Ising model on the double hcp lattice, with J₁, J₁′, J₁″, J₂, J₃ and J₄′

The infinite double hcp lattice has sites (0,0,0), (0,0,2) of type A and (0,1,−1), (1,0,1) of type B, repeated with periods (1,1,0), (−1,2,0) and (0,0,4), with metric R² = x² + xy + y² + 2z². Each site has a spin σ = ±1, and H = Σ J σᵢσⱼ, counting each pair once, with couplings labelled by symmetry class.

class | R² | example | pairs per site
1 | 3 | (0,0,0) to (1,0,1), A–B | 3
1′ | 3 | (0,0,0) to (1,1,0), A–A | 3/2
1″ | 3 | (1,0,1) to (0,2,1), B–B | 3/2
2 | 6 | (0,0,0) to (0,2,1), A–B | 3
3 | 8 | (0,0,0) to (0,0,2), A–A | 1/2
4′ | 9 | (0,0,0) to (3,0,0), A–A | 3/2

Bound the ground-state energy per site, E₀, for (J₁, J₁′, J₁″, J₂, J₃, J₄′) = (12, 12, 3, 5, 8, 4), (−5, 5, 1, 1, 4, −1), (−5, 1, 4, −1, 1, 2) and (10, 8, 2, −2, 1, −6).

With spatial averages C = ⟨σᵢσⱼ⟩, the energy per site is E = 3J₁C₁ + (3/2)J₁′C₁′ + (3/2)J₁″C₁″ + 3J₂C₂ + (1/2)J₃C₃ + (3/2)J₄′C₄′. An inequality that holds in every state of a small cluster can be averaged over all the cluster's symmetry images. That makes it a linear constraint on these moments in any configuration, periodic or not. Below, a, b, c, … are the values on a cluster's sites, in order, and brackets give the classes of their pairs. Each step adds a constraint that the last optimum violates, and minimizes E again. The steps were picked from a wider search, with the final certificate known.

For (12, 12, 3, 5, 8, 4), E = 36C₁ + 18C₁′ + (9/2)C₁″ + 15C₂ + 4C₃ + 6C₄′. Term by term, E ≥ −167/2 at the moments (C₁, C₁′, C₁″, C₂, C₃, C₄′) = (−1, −1, −1, −1, −1, −1).
On the equilateral triangle a (0,0,0), b (1,1,0), c (1,0,1) [ac, bc in class 1; ab in 1′], ⟨(a+b+c)²⟩ = 3 + 4C₁ + 2C₁′ ≥ 1, as the sum is odd, so L₁ = 1 + 2C₁ + C₁′ ≥ 0. It was −2 at the last optimum; now linear programming gives E ≥ −95/2 at (−1, 1, −1, −1, −1, −1).
On the triangle a (0,0,0), b (0,2,1), c (0,0,2) [ab, bc in 2; ac in 3], (a+b+c)² ≥ 1 gives L₂ = 1 + 2C₂ + C₃ ≥ 0. It was −2; now E ≥ −79/2 at (−1, 1, −1, −1, 1, −1).
On (0,0,0), (3,0,0), (1,0,1) [ac in 1; bc in 2; ab in 4′], (a+b+c)² ≥ 1 gives L₃ = 1 + C₁ + C₂ + C₄′ ≥ 0. It was −2; now E ≥ −67/2 at (0, −1, −1, −1, 1, 0).
On (2,−1,0), (0,0,0), (1,1,0) [all pairs in class 1′], (a+b+c)² ≥ 1 gives L₄ = 1 + 3C₁′ ≥ 0. It was −2; now E ≥ −63/2 at (−1/3, −1/3, −1, −1, 1, 1/3).
On (0,0,0), (0,−1,1), (1,0,1) [ab, ac in 1; bc in 1″], (a+b+c)² ≥ 1 gives L₅ = 1 + 2C₁ + C₁″ ≥ 0. It was −2/3; now E ≥ −57/2 at (−1/3, −1/3, −1/3, −1, 1, 1/3).
On (0,0,0), (1,1,0), (0,2,1) [bc in 1; ab in 1′; ac in 2], (a+b+c)² ≥ 1 gives L₆ = 1 + C₁ + C₁′ + C₂ ≥ 0. It was −2/3; now E ≥ −167/6 at (−1/3, −1/3, −1/3, −1/3, −1/3, −1/3).
On a (0,0,0), b (1,1,0), c (−1,2,0), d (1,0,1), e (0,2,1) [ad, bd, be, ce in 1; ab, ac, bc in 1′; de in 1″; ae, cd in 2], ⟨(a+b+c+d+e)²⟩ = 5 + 8C₁ + 6C₁′ + 2C₁″ + 4C₂ ≥ 1, so L₇ = 2 + 4C₁ + 3C₁′ + C₁″ + 2C₂ ≥ 0. It was −4/3; now E ≥ −25 at (−1/2, 0, 0, 0, −1, −1/2).
On (0,0,0), (1,0,1), (0,0,2) [ab, bc in 1; ac in 3], (a+b+c)² ≥ 1 gives L₈ = 1 + 2C₁ + C₃ ≥ 0. It was −1; now E ≥ −131/6 at (−1/3, −1/3, −1/3, 1/3, −1/3, −1).
On a (2,−1,0), b (0,0,0), c (3,0,0), d (1,1,0), e (1,0,1) [ae, be, de in 1; ab, ac, ad, bd, cd in 1′; ce in 2; bc in 4′], ⟨(a+b+c+d+e)²⟩ = 5 + 6C₁ + 10C₁′ + 2C₂ + 2C₄′ ≥ 1, so L₉ = 2 + 3C₁ + 5C₁′ + C₂ + C₄′ ≥ 0. It was −4/3; now E ≥ −21 at (−1/2, 0, 0, 0, 0, −1/2).
The certificate is E + 21 = (11/8)L₁ + (43/8)L₃ + (9/2)L₇ + 4L₈ + (5/8)L₉, in which no term is negative. From above, a search of periodic cells suggests σ = −1 only at (0,0,0), (1,1,0), (0,3,0), (0,0,2), (3,0,2), (1,1,2), with periods (2,2,0), (−2,4,0), (0,0,4) (16-site cell). Per cell 36 of 48, 12 of 24, 0 of 24, 36 of 48, 4 of 8 and 12 of 24 pairs are antiparallel, and the moments are (−1/2, 0, 1, −1/2, 0, 0), so E₀ = −21.
Relative to the ordering energy (a uniformly random configuration’s energy minus this one’s), 21, the gap went 298%, 126%, 88%, 60%, 50%, 36%, 33%, 19%, 4.0%, 0, and dropping one constraint reopens it to 5.2% (L₁), 45% (L₃), 21% (L₇), 19% (L₈) or 4.0% (L₉). The simpler choice of σ = +1 on type A and σ = −1 on type B has moments (−1, 1, 1, −1, 1, 1), so the certificate's nonzero term is L₉ = 4, and it lies (5/8)·4 = 5/2 above the lower bound.

For (−5, 5, 1, 1, 4, −1), E = −15C₁ + (15/2)C₁′ + (3/2)C₁″ + 3C₂ + 2C₃ − (3/2)C₄′. With L₁ to L₉, E ≥ −45/2 at (1, −1/3, −1, 0, −1, 1).
On the sites of L₁, (a+b−c)² ≥ 1 gives L₁₀ = 1 − 2C₁ + C₁′ ≥ 0. It was −4/3; now E ≥ −25/2 at (1, 1, −1, 0, −1, 1).
On (1,0,1), (2,1,1), (0,2,1) [all pairs in class 1″], (a+b+c)² ≥ 1 gives L₁₁ = 1 + 3C₁″ ≥ 0. It was −2; now E ≥ −23/2 at (1, 1, −1/3, 0, −1, 1).
On the sites of L₈, (a−b+c)² ≥ 1 gives L₁₂ = 1 − 2C₁ + C₃ ≥ 0. It was −2; now E ≥ −67/6 at (1/3, −1/3, −1/3, −1/3, −1/3, 1).
On the sites of L₃, (b+c−a)² ≥ 1 gives L₁₃ = 1 − C₁ + C₂ − C₄′ ≥ 0. It was −2/3; now E ≥ −61/6 at (1/3, −1/3, −1/3, −1/3, −1/3, 1/3).
On the triangular bipyramid a (0,0,0), b (0,−1,1), c (1,0,1), d (−1,1,1), e (0,0,2) [ab, ac, ad, be, ce, de in 1; bc, bd, cd in 1″; ae in 3], ⟨(b+c+d−a−e)²⟩ = 5 − 12C₁ + 6C₁″ + 2C₃ ≥ 1, so L₁₄ = 2 − 6C₁ + 3C₁″ + C₃ ≥ 0. It was −4/3; now E ≥ −19/2 at (1/3, −1/3, 1/9, −1/3, −1/3, 1/3).
On a (0,0,0), b (1,0,1), c (−1,1,1), d (0,2,1), e (0,0,2) [ab, ac, be, ce in 1; bc, bd, cd in 1″; ad, de in 2; ae in 3], ⟨(a−b−c+d+e)²⟩ = 5 − 8C₁ − 2C₁″ + 4C₂ + 2C₃ ≥ 1, so L₁₅ = 2 − 4C₁ − C₁″ + 2C₂ + C₃ ≥ 0. It was −4/9; now E ≥ −55/6 at (1/3, −1/3, 1/9, −1/9, −1/3, 5/9).
The certificate is E + 55/6 = (5/3)L₄ + (5/2)L₁₀ + (1/2)L₁₂ + (3/2)L₁₃ + (3/4)L₁₄ + (3/4)L₁₅. Take σ = −1 only at (0,0,0), (−1,2,0), (2,2,0), (0,−1,1), (1,0,1), (−1,1,1), (0,0,2), (1,1,2), (1,4,2), (1,−1,3), (−1,0,3), (0,1,3), with periods (3,−3,0), (3,3,0), (0,0,4) (24-site cell). Per cell 24 of 72, 24 of 36, 16 of 36, 40 of 72, 8 of 12 and 8 of 36 pairs are antiparallel, which matches the optimum, so E₀ = −55/6.
Relative to the ordering energy, 55/6, the gap went 145%, 36%, 25%, 22%, 11%, 3.6%, 0, and dropping one constraint reopens it to 12% (L₄), 36% (L₁₀), 3.6% (L₁₂), 15% (L₁₃), 11% (L₁₄) or 3.6% (L₁₅). For general couplings the multipliers are (3J₁ + 3J₁′ + 2J₁″ + 5J₂ + J₃ + J₄′)/6 on L₄, (−3J₁ − 2J₁″ − 5J₂ − J₃ − J₄′)/2 on L₁₀, (J₃ − J₁″ − 4J₂ − 2J₄′)/2 on L₁₂, −3J₄′/2 on L₁₃, (2J₁″ + 2J₂ + J₄′)/4 on L₁₄ and (6J₂ + 3J₄′)/4 on L₁₅. Varying J₁″ alone, the proof holds for −1/2 ≤ J₁″ ≤ 2. Above 2 the structure is beaten by σ = −1 only where x + y + z ≡ 0 mod 2 (8-site cell), with moments (1/3, −1/3, −1/3, −1, 1, −1/3).

For (−5, 1, 4, −1, 1, 2), E = −15C₁ + (3/2)C₁′ + 6C₁″ − 3C₂ + (1/2)C₃ + 3C₄′. With L₁ to L₁₅, E ≥ −13 at (1, 1, 1, 1, 1, −1).
On the sites of L₃, (a+b−c)² ≥ 1 gives L₁₆ = 1 − C₁ − C₂ + C₄′ ≥ 0. It was −2; now E ≥ −9 at (1/3, −1/3, −1/3, 1, 1, 1/3).
On the sites of L₇, ⟨(a+b+c−d−e)²⟩ = 5 − 8C₁ + 6C₁′ + 2C₁″ − 4C₂ ≥ 1, so L₁₇ = 2 − 4C₁ + 3C₁′ + C₁″ − 2C₂ ≥ 0. It was −8/3, but (1/3, −1/3, −1/3, −1/3, 1, −1) still reaches −9.
On (0,0,0), (3,0,0), (0,3,0) [all pairs in class 4′], (a+b+c)² ≥ 1 gives L₁₈ = 1 + 3C₄′ ≥ 0. It was −2; now E ≥ −25/3 at (5/9, 1/9, 1/9, 1/9, 1, −1/3).
The certificate is E + 25/3 = (11/6)L₁₄ + 2L₁₆ + (1/2)L₁₇ + (1/3)L₁₈ + (4/3)(1 − C₃). Take σ = −1 only where x + y ≡ 0, 1, 2 mod 6 (24-site cell). Per cell 16 of 72, 16 of 36, 16 of 36, 32 of 72, 0 of 12 and 24 of 36 pairs are antiparallel, which matches the optimum, so E₀ = −25/3.
Relative to the ordering energy, 25/3, the gap went 56%, 8.0%, 8.0%, 0, and dropping one constraint reopens it to 80% (L₁₄), 32% (L₁₆), 8.0% (L₁₇) or 8.0% (L₁₈). For general couplings the multipliers are (3J₂ − 3J₁ − 3J₁″)/2 on L₁₀, (2J₁″ + J₂ − J₁ − J₁′)/6 on L₁₄, −J₁ − J₁′ − J₁″ − 2J₂ on L₁₆, (J₁ + J₁′ + J₁″ − J₂)/2 on L₁₇, (2J₁ + 2J₁′ + 2J₁″ + 4J₂ + 3J₄′)/6 on L₁₈ and (2J₁″ + J₂ − J₁ − J₁′ − 3J₃)/6 on (1 − C₃). Varying J₃ alone, the proof holds for J₃ ≤ 11/3.

For (10, 8, 2, −2, 1, −6), E = 30C₁ + 12C₁′ + 3C₁″ − 6C₂ + (1/2)C₃ − 9C₄′. With L₁ to L₁₈, E ≥ −181/6 at (−1/3, −1/3, −1/3, 1, −1/3, 1).
On the sites of L₃, (a−b+c)² ≥ 1 gives L₁₉ = 1 + C₁ − C₂ − C₄′ ≥ 0. It was −4/3; now E ≥ −121/6 at (−1/3, −1/3, −1/3, 1/3, −1/3, 1/3).
On the sites of L₁₄, ⟨(a+b+c+d+e)²⟩ = 5 + 12C₁ + 6C₁″ + 2C₃ ≥ 1, so L₂₀ = 2 + 6C₁ + 3C₁″ + C₃ ≥ 0. It was −4/3; now E ≥ −39/2 at (−1/3, −1/3, −1/3, 1/3, 1, 1/3).
The certificate is E + 39/2 = 6L₁ + (1/2)L₄ + (3/2)L₇ + 9L₁₉ + (1/2)L₂₀. Take σ = −1 only where y + 2z ≡ 0, 1 mod 4 (16-site cell). Per cell 32 of 48, 16 of 24, 16 of 24, 16 of 48, 0 of 8 and 8 of 24 pairs are antiparallel, which matches the optimum, so E₀ = −39/2.
Relative to the ordering energy, 39/2, the gap went 55%, 3.4%, 0, and dropping one constraint reopens it to 21% (L₁), 10% (L₇), 51% (L₁₉) or 3.4% (L₂₀). Dropping just L₄ costs nothing. The simpler choice of σ = +1 on type A and σ = −1 on type B has moments (−1, 1, 1, −1, 1, 1), so the certificate's nonzero term is L₄ = 4, and it lies (1/2)·4 = 2 above the lower bound.

The searches whose results were kept took 1 s.